Ground-state phase diagram of the Blume–Capel model on the square lattice

The infinite square lattice consists of the integer points (x, y), with metric R² = x² + y². Each site has a spin S = 0 or ±1, and H = Σ J SᵢSⱼ + Σ D Sᵢ², counting each pair once, with couplings labelled by symmetry class.

class | R² | example | pairs per site
1 | 1 | (0,0) to (1,0) | 2
2 | 2 | (0,0) to (1,1) | 2

Bound the ground-state energy per site, E₀, for all real J₁, J₂ and D.

With spatial averages Q = ⟨S²⟩ and C = ⟨SᵢSⱼ⟩, the energy per site is E = DQ + 2J₁C₁ + 2J₂C₂. An inequality that holds in every state of a small cluster can be averaged over all the cluster's symmetry images. That makes it a linear constraint on these moments in any configuration, periodic or not. Below, a, b, c, … are the values on a cluster's sites, in order, and brackets give the classes of their pairs.

On the pair a (0,0), b (1,1) [in class 2], the integer N = b−a has ⟨N⟩ = 0 and ⟨N²⟩ = 2Q − 2C₂, so N(N−1) ≥ 0 gives L₁ = Q − C₂ ≥ 0.
On the square a (0,0), b (1,0), c (0,1), d (1,1) [ab, ac, bd, cd in class 1; ad, bc in 2], N = a−b−c+d has ⟨N⟩ = 0 and ⟨N²⟩ = 4Q − 8C₁ + 4C₂, so N(N−1) ≥ 0 gives L₂ = Q − 2C₁ + C₂ ≥ 0.
On the square a (0,0), b (1,0), c (0,1), d (1,1), add these lines, whose means follow the arrows:
  a² + b² + c² + d² → 4Q
  2(ab + ac + bd + cd) → 8C₁
  2(ad + bc) → 4C₂
Over 3⁴ states the least sum is 0, so L₃ = Q + 2C₁ + C₂ ≥ 0.

These, with the obvious 1 − Q ≥ 0, enclose a polytope with 4 vertices. As E is linear, its least value at a vertex bounds E₀ from below.

vertex | k with Lₖ = 0 | Q | C₁ | C₂ | E
I | 1, 2 | 1 | 1 | 1 | 2J₁ + 2J₂ + D
II | 1, 2, 3 | 0 | 0 | 0 | 0
III | 2, 3 | 1 | 0 | −1 | D − 2J₂
IV | 1, 3 | 1 | −1 | 1 | 2J₂ + D − 2J₁

Periodic structures realize these:
I: S = −1 everywhere.
II: S = 0 everywhere.
III: S = −1 where y ≡ 0 mod 2; otherwise S = +1 (2-site cell).
IV: S = −1 where x + y ≡ 0 mod 2; otherwise S = +1 (2-site √2×√2 cell).

As all 4 are realized, the bound is always exact. A realized vertex is a ground state wherever no adjacent vertex (in brackets) is lower:
I: 2J₁ + 2J₂ + D ≤ 0 (II), J₁ + 2J₂ ≤ 0 (III), J₁ ≤ 0 (IV).
II: 2J₁ + 2J₂ + D ≥ 0 (I), D ≥ 2J₂ (III), 2J₂ + D ≥ 2J₁ (IV).
III: J₁ + 2J₂ ≥ 0 (I), 2J₂ ≥ D (II), 2J₂ ≥ J₁ (IV).
IV: J₁ ≥ 0 (I), 2J₁ ≥ 2J₂ + D (II), J₁ ≥ 2J₂ (III).

The last table starts from the box in which each moment has its own range, and admits the Lₖ by cluster size. It counts the region's vertices and those that a structure realizes. The searches whose results were kept took 0.06 s, with candidate clusters and inequalities already listed.

inequalities | vertices | realized | relative volume
none | 8 | 2 | 6.00
up to 2 sites | 8 | 2 | 4.50
up to 4 sites | 4 | 4 | 1.00